A particle in a polyiamond of 42 triangles

·· ·· ·· ▲A ·· ▲B ·· ·· ·· ··
·· ·· ▲C ▼D ▲E ▼F ▲G ▼H ▲I ··
·· ▲J ▼K ▲L ▼M ▲N ▼O ▲P ▼Q ▲R
▲S ▼T ▲U ▼V ▲W ▼X ▲Y ▼Z ▲a ▼b
▼c ▲d ▼e ▲f ▼g ▲h ▼i ▲j ▼k ▲l
·· ·· ·· ·· ·· ▼m ▲n ▼o ·· ▼p

These equilateral triangles of side 1 are joined along their common edges. Bound the lowest eigenvalue λ₁ of the continuum −∇² with hard walls. Where is the particle?

Bounds are rounded outwards (lower ones down, upper ones up), and the tabulated levels μ are rounded down. Gaps come from the printed bounds.

The area is 21√3/2, so Faber–Krahn gives λ₁ ≥ 0.9990. Along the three lattice directions, chord lengths ℓ are at most (5, 5, 5) in L, M and V; (5, 5, 4) in E, F, K, N, O, P, W, X, Y, Z, a, g, h, i, j and k; (5, 4, 4) in C, D and G. Each chord costs at least π²/ℓ², |∇ψ|² is 2/3 of the three squared derivatives' sum, and no triangle, listed or not, has a smaller Σ1/ℓ² than the first, so λ₁ ≥ (2π²/3)(1/25 + 1/25 + 1/25) ≥ 0.7895.

Crouzeix–Raviart functions are linear on each triangle and match only at edge midpoints. Their lowest level μ obeys μu = 16u − 4s, where s sums u over the other edges of an edge's two triangles. By Collatz–Wielandt, the largest s/u for any positive u on the 53 inner edges bounds μ from below:

edge | u | s | s/u ≤
AD | 17 | 23 + 40 = 63 | 3.706
BF | 25 | 46 + 44 = 90 | 3.600
CD | 23 | 17 + 27 + 40 = 84 | 3.653
CK | 27 | 23 + 27 + 51 = 101 | 3.741
DE | 40 | 17 + 23 + 46 + 63 = 149 | 3.725
EF | 46 | 25 + 40 + 63 + 44 = 172 | 3.740
EM | 63 | 40 + 46 + 70 + 80 = 236 | 3.747
FG | 44 | 25 + 46 + 32 + 60 = 163 | 3.705
GH | 32 | 44 + 60 + 15 = 119 | 3.719
GO | 60 | 44 + 32 + 79 + 68 = 223 | 3.717
HI | 15 | 32 + 24 = 56 | 3.734
IQ | 24 | 15 + 49 + 24 = 88 | 3.667
JK | 27 | 27 + 22 + 51 = 100 | 3.704
JT | 22 | 27 + 18 + 36 = 81 | 3.682
KL | 51 | 27 + 27 + 70 + 67 = 191 | 3.746
LM | 70 | 63 + 51 + 67 + 80 = 261 | 3.729
LV | 67 | 51 + 70 + 57 + 73 = 251 | 3.747
MN | 80 | 63 + 70 + 79 + 87 = 299 | 3.738
NO | 79 | 60 + 80 + 87 + 68 = 295 | 3.735
NX | 87 | 80 + 79 + 83 + 84 = 326 | 3.748
OP | 68 | 60 + 79 + 49 + 66 = 254 | 3.736
PQ | 49 | 24 + 68 + 66 + 24 = 182 | 3.715
PZ | 66 | 68 + 49 + 74 + 56 = 247 | 3.743
QR | 24 | 24 + 49 + 15 = 88 | 3.667
Rb | 15 | 24 + 30 = 54 | 3.600
ST | 18 | 22 + 7 + 36 = 65 | 3.612
Sc | 7 | 18 + 7 = 25 | 3.572
TU | 36 | 22 + 18 + 57 + 37 = 134 | 3.723
UV | 57 | 67 + 36 + 37 + 73 = 213 | 3.737
Ue | 37 | 36 + 57 + 19 + 26 = 138 | 3.730
VW | 73 | 67 + 57 + 83 + 66 = 273 | 3.740
WX | 83 | 87 + 73 + 66 + 84 = 310 | 3.735
Wg | 66 | 73 + 83 + 39 + 51 = 246 | 3.728
XY | 84 | 87 + 83 + 74 + 70 = 314 | 3.739
YZ | 74 | 66 + 84 + 70 + 56 = 276 | 3.730
Yi | 70 | 84 + 74 + 54 + 50 = 262 | 3.743
Za | 56 | 66 + 74 + 30 + 39 = 209 | 3.733
ab | 30 | 15 + 56 + 39 = 110 | 3.667
ak | 39 | 56 + 30 + 37 + 22 = 145 | 3.718
cd | 7 | 7 + 19 = 26 | 3.715
de | 19 | 37 + 7 + 26 = 70 | 3.685
ef | 26 | 37 + 19 + 39 = 95 | 3.654
fg | 39 | 66 + 26 + 51 = 143 | 3.667
gh | 51 | 66 + 39 + 54 + 31 = 190 | 3.726
hi | 54 | 70 + 51 + 31 + 50 = 202 | 3.741
hm | 31 | 51 + 54 + 11 = 116 | 3.742
ij | 50 | 70 + 54 + 37 + 26 = 187 | 3.740
jk | 37 | 39 + 50 + 26 + 22 = 137 | 3.703
jo | 26 | 50 + 37 + 10 = 97 | 3.731
kl | 22 | 39 + 37 + 6 = 82 | 3.728
lp | 6 | 22 | 3.667
mn | 11 | 31 + 10 = 41 | 3.728
no | 10 | 26 + 11 = 37 | 3.700

So μ ≥ 16 − 4×326/87 = 88/87, from NX. Liu's bound 1/λ₁ ≤ 1/μ + (0.1893h)² allows for what such functions miss on triangles of side h. With h = 1 it gives λ₁ ≥ 0.9761. From above, take a continuous piecewise linear ψ with these values on the lattice with h = 1/2, where dots lie on the wall:

                 ·       ·
               ·   ·   ·   ·
             ·   2   ·   3   ·   ·   ·
           ·   5   7   8   8   6   4   ·
         ·   6  10  13  14  13  10   5   ·
       ·   6  12  16  18  18  15  11   5   ·
     ·   5  11  16  19  20  19  15   9   4   ·
   ·   4   8  13  17  19  19  17  12   6   ·
 ·   2   5   9  12  15  16  15  12   7   ·
   ·   2   4   6   8  10  12  10   7   3   ·
     ·   ·   ·   ·   ·   6   7   5   ·   0   ·
                       ·   3   3   ·   ·   ·
                         ·   ·   ·       ·

With Σψ² = 7895 and Σψψ′ = 21914 over neighbouring pairs, λ₁ ≤ 32(23685 − 21914)/(23685 + 21914) ≤ 1.243. On finer meshes, the same two methods give:

h | edges | μ | lower | upper | gap/upper | time
1/2 | 232 | 1.143 | 1.131 | 1.234 | 8.3% | 10 ms
1/4 | 968 | 1.1667 | 1.163 | 1.199 | 3.0% | 20 ms
1/8 | 3952 | 1.175 | 1.174 | 1.188 | 1.2% | 60 ms
1/16 | 15968 | 1.1786 | 1.1784 | 1.1831 | 0.40% | 0.8 s (also bounding λ₂ to λ₅)

Given λ₂ ≥ 2.63 from the last mesh, Lehmann–Goerisch with 2985 quartic functions narrows this to 1.180758 ≤ λ₁ ≤ 1.180776.

From the largest down, the probabilities in the best trial state, and in brackets those of the Crouzeix–Raviart eigenvector at h = 1 (both uncertified), are X 9.5% (9.0%), N 8.8% (8.4%), Y 7.4% (7.2%), W 7.2% (6.8%), M 6.3% (6.3%), O 6.0% (5.8%), V 5.8% (5.4%), Z 5.4% (5.3%), L 5.3% (5.0%), P 4.8% (4.6%), i 4.2% (4.3%), g 3.3% (3.4%) and the other 30 together 26.0% (28.5%).